Three particles on a line with contact forces, of masses 1, 1 and 1

In the 1D continuum (ħ = 1), three particles with masses 1, 1 and 1 have
H = p₁²/2 + p₂²/2 + p₃²/2 − δ(x₁₂) − 2δ(x₁₃) − 2δ(x₂₃).
E is the bottom of the spectrum at zero total momentum, with no exchange symmetry imposed. Here xᵢⱼ = xᵢ − xⱼ.

Final and intermediate bounds are rounded outwards (lower ones down, upper ones up). Percentage gaps come from the printed bounds.

1. Pairs. If the momentum k is conjugate to a separation x, the lowest level of ak² − gδ(x) is −g²/(4a). A sum of such terms is at least the sum of their minima, and repulsions can be dropped. If each particle splits its kinetic energy equally among its pairs, they get a = 1/2, 1/2, 1/2, and E ≥ −(1/(1/2) + 2·4/(1/2))/4 = −4.5.

2. Better shares. Each of these momenta is conjugate to its pair's separation, and is squared using p₁ + p₂ + p₃ = 0:
k₁₂ = p₁/2 − p₂/2, k₁₂² = p₁²/2 + p₂²/2 − p₃²/4
k₁₃ = 0.6p₁ − 0.4p₃, k₁₃² = 0.6p₁² − 0.24p₂² + 0.4p₃²
k₂₃ = 0.6p₂ − 0.4p₃, k₂₃² = −0.24p₁² + 0.6p₂² + 0.4p₃²
The kinetic energy is at least 22k₁₂²/49 + 75k₁₃²/98 + 75k₂₃²/98, term by term:
p₁²: (1/2)(22/49) + 0.6·(75/98) − 0.24·(75/98) = 1/2
p₂²: (1/2)(22/49) − 0.24·(75/98) + 0.6·(75/98) = 1/2
p₃²: −(1/4)(22/49) + 0.4·(75/98) + 0.4·(75/98) = 1/2
So E ≥ −(1/(22/49) + 2·4/(75/98))/4 ≥ −3.171.

3. Local energy. The kinks of ψ = exp(−(1/2)(|x₁₂| + 2|x₁₃| + 2|x₂₃|)) cancel every δ. With the particles in a given order, ψ decays along each gap at a rate that sums the coefficients across it. Let Q = Σ (change of rate at a particle)²/(its mass). With rates in units of 1/2, Hψ/ψ = −(1/8)Q. Up to symmetry, with relative multiplicities marked ×, the orders are
123 (×2): rates 3, 4; Q = 3² + 1² + 4² = 26
132: rates 3, 3; Q = 3² + 3² = 18
By Barta's inequality the worst order, 123, gives E ≥ −(1/8)·26 = −3.25.

4. The same ψ as a trial state. An order's weight is its relative multiplicity (1 unless marked) over the product of its rates:
Σ weights = 2/12 + 1/9 = 5/18 ≤ 0.27778,
Σ weights·Q = 52/12 + 18/9 = 19/3 ≥ 6.3333,
so E ≤ −(1/8)·6.3333/0.27778 ≤ −2.849.

Result: −3.171 ≤ E ≤ −2.849. Relative to the trial state's total binding, 2.849, the gaps are 58.0% (equal shares), 11.3% (tuned shares) and 14.1% (local energy). Orders equivalent to 123 hold 60.0% of ψ².

The same argument bounds each pair of fragments. Their largest Q add up to one of these values, each shown for one split:
23 and 1: 2² + 2² = 8
12 and 3: 1² + 1² = 2
So the break-up threshold is at least −(1/8)·8 = −1, and the cluster is bound by at least 1.849.

Second case. Three particles with masses 1, 1 and 1 have
H = p₁²/2 + p₂²/2 + p₃²/2 − 3δ(x₁₂) − 2δ(x₁₃) − 6δ(x₂₃).

1. Pairs. If each particle splits its kinetic energy equally among its pairs, they get a = 1/2, 1/2, 1/2, and E ≥ −(9/(1/2) + 4/(1/2) + 36/(1/2))/4 = −24.5.

2. Better shares. Each of these momenta is conjugate to its pair's separation, and is squared using p₁ + p₂ + p₃ = 0:
k₁₂ = 3p₁/4 − p₂/4, k₁₂² = 3p₁²/4 + p₂²/4 − 3p₃²/16
k₁₃ = 2p₁/3 − p₃/3, k₁₃² = 2p₁²/3 − 2p₂²/9 + p₃²/3
k₂₃ = 0.48p₂ − 0.52p₃, k₂₃² = −0.2496p₁² + 0.48p₂² + 0.52p₃²
The kinetic energy is at least 0.606k₁₂² + 0.411k₁₃² + 0.916k₂₃², term by term:
p₁²: (3/4)·0.606 + (2/3)·0.411 − 0.2496·0.916 ≤ 1/2
p₂²: (1/4)·0.606 − (2/9)·0.411 + 0.48·0.916 ≤ 1/2
p₃²: −(3/16)·0.606 + (1/3)·0.411 + 0.52·0.916 ≤ 1/2
So E ≥ −(9/0.606 + 4/0.411 + 36/0.916)/4 ≥ −15.98.

3. Local energy. The kinks of ψ = exp(−(1/2)(3|x₁₂| + 2|x₁₃| + 6|x₂₃|)) cancel every δ. With rates in units of 1/2, Hψ/ψ = −(1/8)Q. Up to symmetry the orders are
123: rates 5, 8; Q = 5² + 3² + 8² = 98
132: rates 5, 9; Q = 5² + 4² + 9² = 122
213: rates 9, 8; Q = 9² + 1² + 8² = 146
By Barta's inequality the worst order, 213, gives E ≥ −(1/8)·146 = −18.25.

4. The same ψ as a trial state.
Σ weights = 1/40 + 1/45 + 1/72 = 11/180 ≤ 0.061112,
Σ weights·Q = 98/40 + 122/45 + 146/72 = 647/90 ≥ 7.1888,
so E ≤ −(1/8)·7.1888/0.061112 ≤ −14.70.

Result: −15.98 ≤ E ≤ −14.70. Relative to the trial state's total binding, 14.70, the gaps are 66.7% (equal shares), 8.7% (tuned shares) and 24.1% (local energy). Orders equivalent to 213 hold 22.7% of ψ², and those equivalent to 123, with the largest weight, hold 40.9%.

The same argument bounds each pair of fragments. Their largest Q add up to one of these values, each shown for one split:
23 and 1: 6² + 6² = 72
13 and 2: 2² + 2² = 8
12 and 3: 3² + 3² = 18
So the break-up threshold is at least −(1/8)·72 = −9, and the cluster is bound by at least 5.7.

Third case. Three particles with masses 1, 1 and 1 have
H = p₁²/2 + p₂²/2 + p₃²/2 − 3δ(x₁₂) − 6δ(x₁₃) − 2δ(x₂₃).

1. Pairs. If each particle splits its kinetic energy equally among its pairs, they get a = 1/2, 1/2, 1/2, and E ≥ −(9/(1/2) + 36/(1/2) + 4/(1/2))/4 = −24.5.

2. Better shares. Each of these momenta is conjugate to its pair's separation, and is squared using p₁ + p₂ + p₃ = 0:
k₁₂ = p₁/4 − 3p₂/4, k₁₂² = p₁²/4 + 3p₂²/4 − 3p₃²/16
k₁₃ = 0.47p₁ − 0.53p₃, k₁₃² = 0.47p₁² − 0.2491p₂² + 0.53p₃²
k₂₃ = 2p₂/3 − p₃/3, k₂₃² = −2p₁²/9 + 2p₂²/3 + p₃²/3
The kinetic energy is at least 0.623k₁₂² + 0.917k₁₃² + 0.391k₂₃², term by term:
p₁²: (1/4)·0.623 + 0.47·0.917 − (2/9)·0.391 ≤ 1/2
p₂²: (3/4)·0.623 − 0.2491·0.917 + (2/3)·0.391 ≤ 1/2
p₃²: −(3/16)·0.623 + 0.53·0.917 + (1/3)·0.391 ≤ 1/2
So E ≥ −(9/0.623 + 36/0.917 + 4/0.391)/4 ≥ −15.99.

3. Local energy. The kinks of ψ = exp(−(1/2)(3|x₁₂| + 6|x₁₃| + 2|x₂₃|)) cancel every δ. With rates in units of 1/2, Hψ/ψ = −(1/8)Q. Up to symmetry the orders are
123: rates 9, 8; Q = 9² + 1² + 8² = 146
132: rates 9, 5; Q = 9² + 4² + 5² = 122
213: rates 5, 8; Q = 5² + 3² + 8² = 98
By Barta's inequality the worst order, 123, gives E ≥ −(1/8)·146 = −18.25.

4. The same ψ as a trial state.
Σ weights = 1/72 + 1/45 + 1/40 = 11/180 ≤ 0.061112,
Σ weights·Q = 146/72 + 122/45 + 98/40 = 647/90 ≥ 7.1888,
so E ≤ −(1/8)·7.1888/0.061112 ≤ −14.70.

Result: −15.99 ≤ E ≤ −14.70. Relative to the trial state's total binding, 14.70, the gaps are 66.7% (equal shares), 8.8% (tuned shares) and 24.1% (local energy). Orders equivalent to 123 hold 22.7% of ψ², and those equivalent to 213, with the largest weight, hold 40.9%.

The same argument bounds each pair of fragments. Their largest Q add up to one of these values, each shown for one split:
23 and 1: 2² + 2² = 8
13 and 2: 6² + 6² = 72
12 and 3: 3² + 3² = 18
So the break-up threshold is at least −(1/8)·72 = −9, and the cluster is bound by at least 5.7.